Josephson array at offset charge 2/5 on the honeycomb lattice: moment bootstrap

On the infinite honeycomb lattice, each site has a phase θ and an integer charge n = −i∂/∂θ. A site has 3 neighbours. With ν = n − 2/5 and θ_ij = θ_i − θ_j,
H = ½ Σ ν_i² − (1/8) Σ_⟨ij⟩ cos θ_ij.
Bound the ground-state energy per site, e.

Bounds and proved ranges are rounded outwards (lower ends down, upper ends up). Gaps come from the rounded bounds.

A first lower bound is an uncertainty relation. Let C + iS = (1/8) Σ_j exp i(θ − θ_j) around a site, so that C² + S² ≤ 9/64. For A = ν − i(0.8)S, A†A ≥ 0 reads ν² ≥ 0.8C − 0.64S². A site's energy is at least ½ν² − ½C ≥ 0.32C² − 0.1C − 0.045, so e ≥ −0.053. Using instead ν² ≥ 0.16 and C ≤ 3/8 gives −0.1075.

Trial states give the upper bounds 0.0619 from a mean-field product with ⟨n⟩ = 0.27 and |⟨exp iθ⟩| = 0.54; 0.0585 from a product of clusters of 4 sites.

The bootstrap works with the moments of a large periodic lattice's ground state, which stays a ground state when averaged over the space group, complex conjugation and the global phase. Let 1 be a neighbour of site 0, with a prime for another such neighbour, and average over the choices. Products are Weyl-ordered. Then
e = ½⟨ν²⟩ − (3/16)⟨cos(θ₀ − θ₁)⟩.
Minimizing this under constraints that the ground state obeys gives a lower bound. For any operators O, the matrix ⟨O†O′⟩ is positive (positivity), and ⟨[H, O]⟩ = 0 (stationarity). As no O can lower the energy, the matrix G(O, O′) = ½⟨O†[H, O′] + O′†[H, O]⟩ is positive too (stability). For example,
⟨[H, ν₀ exp i(θ₀ − θ₁)]⟩ = −1/16 − (1/8)⟨cos(θ₁ − θ₁′)⟩ − ⟨ν₀ν₁ cos(θ₀ − θ₁)⟩ + ⟨ν₀² cos(θ₀ − θ₁)⟩ + (1/16)⟨cos(2θ₀ − 2θ₁)⟩ + (1/8)⟨cos(2θ₀ − θ₁ − θ₁′)⟩ = 0
G(exp(iθ), exp(iθ)) = 1/2 + ⟨ν⟩
G(exp(−iθ), exp(−iθ)) = 1/2 − ⟨ν⟩
G(exp i(θ₀ − θ₁), exp i(θ₀ − θ₁)) = 1

The first rung is positivity for the operators 1, ν₀, and ν_j and exp ±iθ_0j for the 3 neighbours j of site 0. Later rungs add stationarity and stability, which grow with the moments in use, and these groups of operators (not counting any that the first rung has):
phases (19 operators): exp iθ within three steps
far (51 operators): ν and exp iθ_ij on bonds with an end within two steps
two-step (18 operators): exp iθ_ik for two-step paths ijk that contain site 0
doubles (36 operators): exp 2iθ_ij on bonds with an end within one step, and exp ±i(θ_ji + θ_jk) for paths ijk that contain site 0
kicks (112 operators): exp iθ_i times 1, ν_i, ν_j or exp iθ_ij, and adjoints, on the same bonds
currents (36 operators): ν_i exp ±iθ_ij there
integers: ⟨O†N(N − 1)O′⟩ is positive for phase factors O, as N = n₀ or n₀ + n_j is a whole number
Each dual certificate is checked in interval arithmetic. Its residual is controlled by a priori bounds from ⟨ν²⟩ ≤ 0.54, which holds because e is at most the energy of n = 0.

Each row keeps the earlier constraints. Where there was a choice, the first column shows the gap that each candidate would leave, and the best was taken. Gaps to 0.0585 are relative to the best trial state's gain over the state n = 0, which is 0.08 − 0.0585 = 0.0215.
gap if added | added | moments | largest matrix | e ≥ | gap | seconds (other candidates excluded)
– | first rung | 10 | 11 | −0.0397 | 457% | 0.01
phases 457%, far 435%, two-step 410%, doubles 386%, kicks 343%, currents 354%, integers 260%, stationarity 457%, stability 457% | integers | 36 | 11 | 0.0026 | 260% | 0.02
phases 256%, far 236%, two-step 220%, doubles 203%, kicks 86%, currents 103%, stationarity 238%, stability 260% | kicks | 196 | 56 | 0.0401 | 86% | 0.2
phases 86%, far 86%, two-step 82%, doubles 86%, currents 76%, stationarity 72%, stability 86% | stationarity | 196 | 56 | 0.0431 | 72% | 0.2
phases 72%, far 72%, two-step 71%, doubles 72%, currents 69%, stability 72% | currents | 239 | 56 | 0.0436 | 69% | 0.3
phases 69%, far 68%, two-step 67%, doubles 68%, stability 69% | two-step | 417 | 65 | 0.0440 | 67% | 0.4
phases 67%, far 66%, doubles 66%, stability 67% | far | 735 | 116 | 0.0444 | 66% | 1
phases 66%, doubles 63%, stability 66% | doubles | 909 | 152 | 0.0449 | 63% | 2
phases 63%, stability 63% | phases | 933 | 152 | 0.0449 | 63% | 2
– | stability | 1267 | 152 | 0.0449 | 63% | 5
The last rung has 50 stationarity equations. Its gap is 332% without integers, 70% without currents, 69% without stationarity, 67% without two-step, 66% without doubles, 66% without far, 64% without kicks and still 63% without phases or without stability.

Some optimal moments of the first and last rungs follow. They are uncertified, and quantities at an optimum use their unrounded values. Extremizing a moment on the last rung, with the energy held below the best trial state's, proves a range for it. A dash marks a first-rung moment that isn't in e, or a range that wasn't calculated.
moment | first rung | last rung | proved range
⟨ν⟩ | – | −0.11 | −0.34 to 0.13
⟨ν²⟩ | 0.06 | 0.24 | 0.18 to 0.30
⟨cos(θ₀ − θ₁)⟩ | 0.37 | 0.39 | 0.18 to 0.47
⟨ν₀ν₁⟩ | – | −0.037 | –
⟨cos(2θ₀ − 2θ₁)⟩ | – | 0.008 | –
The mean charge ⟨n⟩ = ⟨ν⟩ + 2/5 is strictly between 0 and 1, which excludes a Mott insulator of integer filling. In all, 0.0449 ≤ e ≤ 0.0585.

With integers, kicks, stationarity, currents and two-step added, at other Josephson couplings:
factor | e ≥ | trial state's e | ⟨ν⟩
1/4 | 0.079255 | 0.079270 | −0.40003 to −0.39934
1/2 | 0.07619 | 0.07710 | −0.41 to −0.17
2 | −0.045 | −0.014 | −0.32 to 0.25
4 | −0.260 | −0.208 | −0.34 to 0.33